Local energies of the spin-½ Ising branched chain with a field along x

Each cell n ∈ ℤ has spins aₙ, bₙ and cₙ of length ½ (ħ = 1), and

H = Σₙ [aᶻₙcᶻₙ + cᶻₙaᶻₙ₊₁ + 0.25 aᶻₙbᶻₙ − 0.5 (aˣₙ + bˣₙ + cˣₙ)].

Bound the ground-state energy per cell, e, by Barta's inequality with Jastrow functions.

Bounds are rounded outwards (lower ones down, upper ones and ⟨H⟩ up), but a fraction's decimal after ≈ is rounded to the nearest. Gaps come from the printed bounds.

No off-diagonal element in the z basis is positive. The ground state is then nonnegative, so for any ψ > 0, e is an average of the local energy Hψ/ψ per cell over configurations, and at least its minimum. A pattern lists the sites in the order a₁, b₁, c₁, a₂, … and repeats.

For ψ = 1 the local energy is −0.1875 on ↑↑↑, −1.1875 on ↑↑↓, −0.3125 on ↑↓↑, −1.3125 on ↑↓↓ and −1.25 on ↑↑↓↑↓↓, and a search of all patterns finds nothing lower than −1.3125.

For ψ = Πₙ u^(2 aᶻₙbᶻₙ) v^(2 bᶻₙcᶻₙ) w^(2 cᶻₙaᶻₙ₊₁), lowering aᶻₙ multiplies ψ by u^(−2bᶻₙ) w^(−2cᶻₙ₋₁); lowering bᶻₙ, by u^(−2aᶻₙ) v^(−2cᶻₙ); lowering cᶻₙ, by v^(−2bᶻₙ) w^(−2aᶻₙ₊₁) (with the values before the move).

pattern | local energy | at u = 13/14, v = 14/13, w = 7/11
↑↑↑ | 0.5625 − 0.25(u⁻¹v⁻¹ + u⁻¹w⁻¹ + v⁻¹w⁻¹) | −0.4754
↑↑↓ | −0.4375 − 0.25(u⁻¹w + u⁻¹v + vw) | −1.0701
↑↓↑ | 0.4375 − 0.25(vw⁻¹ + uw⁻¹ + uv) | −0.6004
↑↓↓ | −0.5625 − 0.25(v⁻¹w + uv⁻¹ + uw) | −1.0735
↑↑↓↑↓↓ | −0.5 − 0.125(u⁻¹w + u⁻¹v + v⁻¹w + vw + uv⁻¹ + uw) | −1.0718
↑↑↓↓↓↑ | 0.0625 − 0.25(u⁻¹w⁻¹ + u⁻¹v + vw⁻¹) | −1.0736

Each piece of the local energy depends on at most three consecutive spins, so a configuration is a path through overlapping words, and the lowest is a cycle. The table shows a few, including the lowest from a search of them all, the pattern ↑↑↓↓↓↑, so e ≥ −2903/2704 ≈ −1.0736.

For ψ = Πₙ u^(2 aᶻₙbᶻₙ) v^(2 (aᶻₙcᶻₙ + cᶻₙaᶻₙ₊₁)) w^(2 aᶻₙaᶻₙ₊₁) t^(2 cᶻₙcᶻₙ₊₁), lowering aᶻₙ multiplies ψ by u^(−2bᶻₙ) v^(−2cᶻₙ₋₁ − 2cᶻₙ) w^(−2aᶻₙ₋₁ − 2aᶻₙ₊₁); lowering bᶻₙ, by u^(−2aᶻₙ); lowering cᶻₙ, by v^(−2aᶻₙ − 2aᶻₙ₊₁) t^(−2cᶻₙ₋₁ − 2cᶻₙ₊₁).

pattern | local energy | at u = 8/9, v = 2/3, w = 8/7, t = 7/6
↑↑↑ | 0.5625 − 0.25(u⁻¹v⁻²w⁻² + u⁻¹ + v⁻²t⁻²) | −0.6165
↑↑↓ | −0.4375 − 0.25(u⁻¹ + u⁻¹v²w⁻² + v²t⁻²) | −0.8961
↑↓↑ | 0.4375 − 0.25(v⁻²t⁻² + uv⁻²w⁻² + u) | −0.5808
↑↓↓ | −0.5625 − 0.25(v²t⁻² + u + uv²w⁻²) | −0.9420
↑↑↑↓↑↓ | −0.125(u⁻¹ + u⁻¹w² + u + uw²) − 0.25t² | −0.9208
↑↑↑↓↓↓ | 0.0625 − 0.25(u⁻¹ + u⁻¹w² + t²) | −0.9264
↑↑↓↑↓↓ | −0.5 − 0.125(u⁻¹ + u⁻¹v²w⁻² + u + uv²w⁻²) − 0.25v²t⁻² | −0.9190
↑↓↑↓↑↓ | −0.0625 − 0.25(t² + u + uw²) | −0.9152

With words of seven spins, the search finds no cycle below the pattern ↑↓↓, so e ≥ −0.9420.

A matrix-product state of bond dimension 32 gives e ≤ −0.892. Each row below optimizes one factor for every product of z components of its type and of even degree. Distances count places in the order above. The factors printed above were simplified, so a row of the same type can do better. A gap is the distance to −0.892 as a fraction of |e| ≈ 0.892.

products | factors | e ≥ | gap | some lowest patterns | ⟨H⟩ in ψ | time
pairs, distance ≤ 1 | 3 | −1.0733 | 20% | ↑↓↓, ↓↑↑, ↓↓↑ | −0.812 | 0.01 s
pairs, distance ≤ 2 | 6 | −0.963 | 8.0% | ↑↑↑, ↑↓↑, ↑↓↓ | −0.874 | 0.01 s
pairs, distance ≤ 3 | 9 | −0.927 | 3.9% | ↑↓↓, ↓↑↑, ↓↓↑ | −0.8844 | 0.03 s
pairs, distance ≤ 4 | 12 | −0.920 | 3.1% | ↑↓↓, ↓↑↑, ↓↓↑ | −0.8844 | 0.1 s
pairs, distance ≤ 5 | 15 | −0.919 | 3.0% | ↑↓↓, ↓↑↑, ↓↓↑ | −0.8855 | 0.3 s
pairs, distance ≤ 6 | 18 | −0.915 | 2.6% | ↑↑↓↑↓↓, ↓↑↑↓↓↑, ↑↑↑↓↓↑↓↑↓ | not computed | 0.7 s
degree ≤ 4, distance ≤ 3 | 12 | −0.923 | 3.5% | ↑↑↓, ↓↑↑, ↓↓↑ | −0.8857 | 0.06 s
degree ≤ 4, distance ≤ 4 | 24 | −0.912 | 2.2% | ↑↑↓, ↓↑↑, ↓↓↑ | −0.8872 | 0.2 s

So local energies and that state give −0.912 ≤ e ≤ −0.892. The lower bound comes from the optimized factors of the row “degree ≤ 4, distance ≤ 4”, by a separate certificate that is not printed. For comparison, locally translation-invariant density matrices on seven spins give e ≥ −0.903 (0.2 s), a gap of 0.011, which is 1.8 times narrower than the 0.020 of local energies. Altogether, with those density matrices, −0.903 ≤ e ≤ −0.892.